Young-diagram inequalities for the SU(3) diamond chain with bonds between its nodes

For each n ∈ ℤ, the sites aₙ, bₙ and cₙ have three states (colours), P swaps two sites, and

H = Σₙ [P(aₙ, bₙ) + P(aₙ, cₙ) + P(bₙ, aₙ₊₁) + P(cₙ, aₙ₊₁) + P(bₙ, cₙ) + P(aₙ, aₙ₊₁)].

Bound the ground-state energy per cell, e, in exact rationals.

Averaged over n, let x = ⟨P(aₙ, bₙ) + P(aₙ, cₙ) + P(bₙ, aₙ₊₁) + P(cₙ, aₙ₊₁)⟩/4, y = ⟨P(bₙ, cₙ)⟩ and z = ⟨P(aₙ, aₙ₊₁)⟩, so that e = 4x + y + z. A block here is two groups of sites, with one coupling inside each and one between them. The sum P(A) of all swaps in a group equals Σ(column − row) over the boxes of its Young diagram, which has at most three rows and is written by row lengths. The swaps across are P(A; B) = P(A ∪ B) − P(A) − P(B), and α⊗β → γ gives the diagrams of A, B and A ∪ B. A block's lowest level, averaged over its images under the lattice's symmetries, is a linear inequality on the means, and a linear program combines these.

Single bonds give x ≥ −1, y ≥ −1 and z ≥ −1, so e ≥ −4 − 1 − 1 = −6. Such blocks of three gain nothing in x, y and z alone.

Blocks of four sites:
- P(a₁, b₁, c₁, a₂) is least in [211], at −1 − 2 + 1 = −2, so 4x + y + z ≥ −2 (the last optimum had −6).
Then e = (4x + y + z) ≥ −2. An optimal point is x = 0, y = −1, z = −1.

From above, take products of antisymmetrized blocks. A swap is −1 inside one, and between blocks its mean is the chance of equal colours. Periods of 1, 2, 3 and 4 cells were searched.
- Single sites, repeated every cell: give colour 1 to a₁, colour 2 to b₁ and colour 3 to c₁. Then x = 0, y = 0 and z = 1, so e ≤ 1.
- Pairs, repeated every two cells: antisymmetrize a₁b₁ in colours {1, 2}, c₁a₂ in colours {1, 3} and b₂c₂ in colours {2, 3}. Then x = (−2×1 + 6×1/4)/8 = −1/16, y = (1/4 − 1)/2 = −3/8 and z = 1/4, so e ≤ −3/8 = −0.375.
- Up to three sites, repeated every cell: antisymmetrize a₁b₁c₁ in a singlet. Then x = (−2×1 + 2×1/3)/4 = −1/3, y = −1 and z = 1/3, so e ≤ −2.

The bounds meet: e = −2 exactly, and the last trial state is a ground state. Every ground state has 4x + y + z = −2.

With coupling J on the z bonds, e = 4x + y + Jz. Other blocks then matter too:
- P(a₁, a₂) is ±1, so z ≤ 1.

J | optimal x, y, z | e ≥
0 to 1 | −1/2, −1, 1 | −3 + J
1 to 4 | 0, −1, −1 | −1 − J